Delsarte–Yudin and Cohn–Woo three-point bounds for 11 axes on ℝP³ with the softened repulsion 1/(r² + 0.8)

N = 11 undirected axes in ℝ⁴ act as classical particles. Two at an angle θ have the distance r = sin θ. (As unit quaternions they are orientations of a rigid body, and θ is half the rotation angle.) The energy E sums 1/(r² + 0.8) over all 55 pairs, and E₀ is its minimum.

Bounds are rounded outwards (lower ones down, upper ones up). The percentages that pairs and triples leave or close come from the printed bounds, and shares of the slack are rounded so that they add up.

With t = cos²θ, a pair has f(t) = 1/(1.8 − t). The zonal polynomials of ℝP³ are P₁ = (4t − 1)/3, P₂ = (16t² − 12t + 1)/5, P₃ = (64t³ − 80t² + 24t − 1)/7, P₄ = (256t⁴ − 448t³ + 240t² − 40t + 1)/9, … By the addition theorem, each structure factor S_k = 1 + (2/11) Σ_pairs P_k(t) is a sum of squares. For h = Σ c_k P_k,
E = 60.5 c₀ − 5.5 h(1) + Σ_pairs (f − h) + 5.5 Σ_(k≥1) c_k S_k,
so E₀ ≥ 60.5 c₀ − 5.5 h(1) if h ≤ f and c₁, c₂, … ≥ 0.

Where should h touch f? The uniform moments are ⟨t^j⟩ = 1/4, 1/8, 5/64, … If S₁ to S_m vanished, a particle's 10 partners would have Σ t^j = 11⟨t^j⟩ − 1 = 7/4, 3/8, −9/64, … up to j = m. Rule m, the Gauss or Radau quadrature for these sums, puts w partners at each root t of a polynomial. As f's derivatives are nonnegative, its Hermite interpolant there is an h ≤ f. Each has c_k ≥ 0, and proves E₀ ≥ 5.5 Σ w f. The last column is the rule's own 1 + Σ w P_(m+1)(t), which no real configuration can make negative. All entries are calculated from the unrounded t and w.
m | polynomial | t (w) | f(t) | lower bound | S_(m+1)
1 | 40t − 7 | 7/40 (10) | 0.6154 | 33.8461 | −0.22
2 | t(14t − 3) | 0 (1.83), 3/14 (8.17) | 0.5556, 0.6306 | 33.9276 | 2.0
At m = 3, 16t² + 48t − 9 has a root outside (0, 1). Rule 2 has S₄ = 0.82, S₅ = 0.37, S₆ = 1.8, S₇ = 0.51, S₈ = 0.93, and nothing negative up to k = 14, so by duality those degrees add nothing.

For an explicit h of degree 2, round the nodes to 0, 0.2, 0.2 (doubled where h is tangent). Calculated unrounded and shown to 6 decimals, f's divided differences are
order 0: 0.555556, 0.625, 0.625
order 1: 0.347222, 0.390625
order 2: 0.217014
h = 0.555556 + 0.347222t + 0.217014t(t − 0.2)
= 0.555556 + 0.303819t + 0.217014t²
= 0.658637 + 0.349935 P₁ + 0.067817 P₂.
Here f − h = t(t − 0.2)² f⁽³⁾(ξ)/6 ≥ 0, h(1) = 1.076389 and E₀ ≥ 33.927.

Could real particles follow rule 2? Call its shells A, B. The polynomials ℓ_a = Σ ℓ_ak P_k that are 1 on shell a and 0 on the others are −0.1667 − 3.5 P₁, 1.1667 + 3.5 P₁. Sums of their products would be uniform averages, so a pair in shell c, at t, would carry 11 Σ ℓ_ak ℓ_bk P_k(t)/n_k − ℓ_a(1)δ_bc − ℓ_b(1)δ_ac triangles with the other sides a and b, where n_k = 1, 9 counts harmonics. The table uses the unrounded t and ℓ.
ab on c | Gram determinant (best signs) | count
AA on A | 1 | 2.648
AB on A | 0.786 | −1.815
BB on A | 0.571 | 9.981
AA on B | 0.786 | −0.407
AB on B | 0.571 | 2.241
BB on B | 0.556 | 4.926
The count is negative for AB on A and AA on B.

For three distinct particles x, y, z let u = x·y, v = x·z, p = y·z − uv and q = (1 − u²)(1 − v²). The zonal polynomials of the azimuths about x become Q₀ = 1, Q₁ = p, Q₂ = (3p² − q)/2, Q₃ = (5p³ − 3pq)/2, Q₄ = (35p⁴ − 30p²q + 3q²)/8, Q₅ = (63p⁵ − 70p³q + 15pq²)/8, … Averaged over triples, for i, j of the parity of k, M_k[i, j] = 9⟨u^i v^j Q_k⟩ + ⟨u^(i+j) (1 − u²)^k⟩ is positive semidefinite, by the same addition theorem, and the Gram determinant requires q ≥ p². A semidefinite program adds this up to total degree D, and interval arithmetic verifies its bound.
D | moments | nearest shells t (w) with w > 0.06, uncertified | lower bound | seconds
8 | 14 | 0 (1.3), 0.12 (2.5), 0.23 (6.2) | 33.93152 | 0.1
12 | 33 | 0.08 (4), 0.18 (0.7), 0.25 (5.3) | 33.93358 | 0.4
16 | 63 | 0.01 (0.5), 0.1 (4), 0.25 (5.4) | 33.93429 | 1.1
20 | 107 | 0.01 (0.7), 0.1 (3.9), 0.25 (5.4) | 33.93454 | 4.2
24 | 168 | 0.01 (0.8), 0.11 (3.9), 0.25 (5.4) | 33.93459 | 38

The best of 1000 numerical descents has, numerically, 3 kinds of site (6 + 4 + 1). Its pairs lie at t = 0 (×4), 0.088 (×12), 1/9 (×6), 0.165 (×3), 0.234 (×24), 0.297 (×6), where f = 0.5556, 0.5842, 0.5921, 0.6116, 0.6387, 0.6653 (at the unrounded t). Its verified energy gives 33.93459 ≤ E₀ ≤ 33.94069. Random positions average 36.667, so the correlation energy (the amount that the upper bound saves) is 2.726. Pairs alone leave 0.48% of the correlation energy. Triples close 29.9% of that at D = 8, 45.7% at D = 12, 51.1% at D = 16, 53.0% at D = 20 and 53.4% at D = 24, leaving 0.22%.

At D = 12 the gain over pairs (uncertified) falls to under 1% without M₁, 24% without M₂ and under 1% without M₃. It stays above 95% without any one of q ≥ p², M₀, M₄ and M₅. These tests don't cover the other constraints. At D = 24, S₁ to S₄ are 0, 0.0049, 2.1, 0.60 in the relaxed optimum (where 0 means under 10⁻⁴) and 0.00016, 0.019, 2.0, 0.64 in the trial. On the trial, the certificate's slack comes from penalized triangles (31%), M₆ (27%), M₂ (21%), M₄ (9%), M₅ (6%) and smaller terms (6%). No pair's slack can exceed the gap, so interval bounds on it show that a ground state has every r ≥ 0.11.